Barta bounds for the odd (0,1) level of charges 3 and 1 in a plane at R = 2

An electron in ℝ² has H = −½Δ − 3/r_A − 1/r_B in atomic units, with A and B fixed 2 apart. With ξ = (r_A+r_B)/2 and η = (r_B−r_A)/2, the odd (0,1) state is y f(ξ)g(η), y being the coordinate across the axis, where f has no node and g has one node. We enclose its energy E without any integral.

Bounds are rounded outwards (lower ones down, upper ones up). Gaps come from the printed bounds.

For E = −(1/2)p², 2r_Ar_B(H−E) acts on fg as the sum of
X = −(ξ²−1)∂² − 3ξ∂ + p²(ξ²−1) − 8ξ and Y = −(1−η²)∂² + 3η∂ + p²(1−η²) − 4η.
X's lowest eigenvalue α and Y's second β grow with p and cancel at this level, so α + β ≥ 0 at some p proves E ≥ −(1/2)p². Barta's inequality, applied between the nodes, keeps them within the ranges of Xf/f and Yg/g for trial functions with the right numbers of nodes. These ratios have poles unless Xf and Yg vanish at the nodes.

From below, take p = 1.62, t = (ξ−1)/(ξ+1) in [0,1), and f = (ξ+1)^(0.97) e^(−1.62ξ)h(t). Then Xf/f has the term (3.24×2.47 − 8)ξ ≥ 0.0028, and the rest is −4.5978 − 1.4259t − [t(1−t)²h″ + (1.5 − 6.54t − 1.44t²)h′]/h. Put h = exp(∫v dt) with v = 0.2. That makes the rest
−4.8978 − 0.1579t + 0.368t² − 0.04t³,
whose turning and end values are −4.8978 at t = 0, −4.9152 at 0.22 and −4.7277 at 1. Adding the ξ term's 0.0028, α ≥ −4.913.
Put g = (η−0.48)exp(∫v dη) with v = ℓ + (η−0.48)(0.31 − 0.08η), where ℓ ≈ 0.9356 has the least degree that makes Yg vanish at 0.48. Then Yg/g = 2.6244 − 4η − 2.6244η² − (1−η²)(0.9674 + 0.3882η − 0.0045η² − 0.0557η³ + 0.0064η⁴) + 3η(0.7868 + 0.3484η − 0.08η²) − (−3.2781 − 2.0311η − 0.62η² + 0.16η³), the last bracket coming from differentiating the factor (η−0.48). That is
4.9352 + 0.0031η + 0.0127η² + 0.0440η³ − 0.0109η⁴ − 0.0557η⁵ + 0.0064η⁶,
whose turning and end values are 4.9520 at η = −1, 4.9314 at −0.65, 4.9476 at 0.75 and 4.9347 at 1. So β ≥ 4.931, α + β ≥ 0.018, and E ≥ −(1/2)(1.62)² ≥ −1.3122. Here and below, coefficients are shown rounded, but each step and value uses the exact ones.

From above, take p = 1.609, and f = (ξ+1)^(0.986) e^(−1.609ξ)h(t). Then Xf/f has the term (3.218×2.486 − 8)ξ ≤ −0.000052, and the rest is −4.6519 − 1.4652t − [t(1−t)²h″ + (1.5 − 6.464t − 1.472t²)h′]/h. Put h = exp(∫v dt) with v = 0.185. That makes the rest
−4.9294 − 0.3036t + 0.3408t² − 0.0342t³,
whose turning and end values are −4.9294 at t = 0, −5.0004 at 0.48 and −4.9265 at 1. Adding the ξ term's −0.000052, α ≤ −4.926.
Put g = (η−0.479)exp(∫v dη) with v = ℓ + (η−0.479)(0.305 − 0.074η), where ℓ ≈ 0.9324 has the least degree that makes Yg vanish at 0.479. Then Yg/g = 2.5889 − 4η − 2.5889η² − (1−η²)(0.9588 + 0.3874η − 0.0005η² − 0.0504η³ + 0.0055η⁴) + 3η(0.7863 + 0.3404η − 0.074η²) − (−3.2833 − 2.0129η − 0.61η² + 0.148η³)
= 4.9134 − 0.0155η + 0.0017η² + 0.0678η³ − 0.0060η⁴ − 0.0504η⁵ + 0.0055η⁶,
whose turning and end values are 4.9127 at η = −1, 4.9075 at −0.84, 4.9164 at −0.30, 4.9105 at 0.29, 4.9197 at 0.86 and 4.9165 at 1. So β ≤ 4.920, α + β ≤ −0.006, and E ≤ −(1/2)(1.609)² ≤ −1.294.

At p = 1.62, α's floor −4.913 becomes −6.03 without the coefficient 0.2. At p = 1.62, β's floor 4.931 becomes 4.03 with the node 0.48 at 0.43, 4.43 with the node 0.48 at 0.53, 3.57 without the coefficient 0.31 and 4.59 without the coefficient −0.08. Without (ξ+1)^(0.97), Xf/f would fall like −3.14ξ and give no bound.

Tuning p, the nodes and the polynomials in the two exponents, of the listed degrees in t and η, gives these bounds on E. It starts from a fit to the finite-difference results below. The slack is how far the floors lie under α and β at the true p.
degrees | lower | upper | gap/(−E) | slack under α, β | time
0, 1 | −1.87 | −1.11 | 58% | 1, 1 | 30 ms
0, 2 | −1.52 | −1.22 | 23% | 1, 0.2 | 60 ms
1, 3 | −1.308 | −1.296 | 0.92% | 0.006, 0.003 | 80 ms
1, 4 | −1.308 | −1.296 | 0.92% | 0.006, 0.003 | 80 ms
2, 5 | −1.30641 | −1.30607 | 0.026% | 0.0007, 0.0002 | 80 ms
3, 7 | −1.306228 | −1.306214 | 0.0011% | 6×10⁻⁶, 1×10⁻⁵ | 0.1 s
4, 9 | −1.30622352 | −1.30622323 | 2.2×10⁻⁵% | <10⁻⁶, <10⁻⁶ | 0.1 s

Finite differences, uncertified, give E ≈ −1.30622 and α = −β ≈ −4.929, with g vanishing at η ≈ 0.479.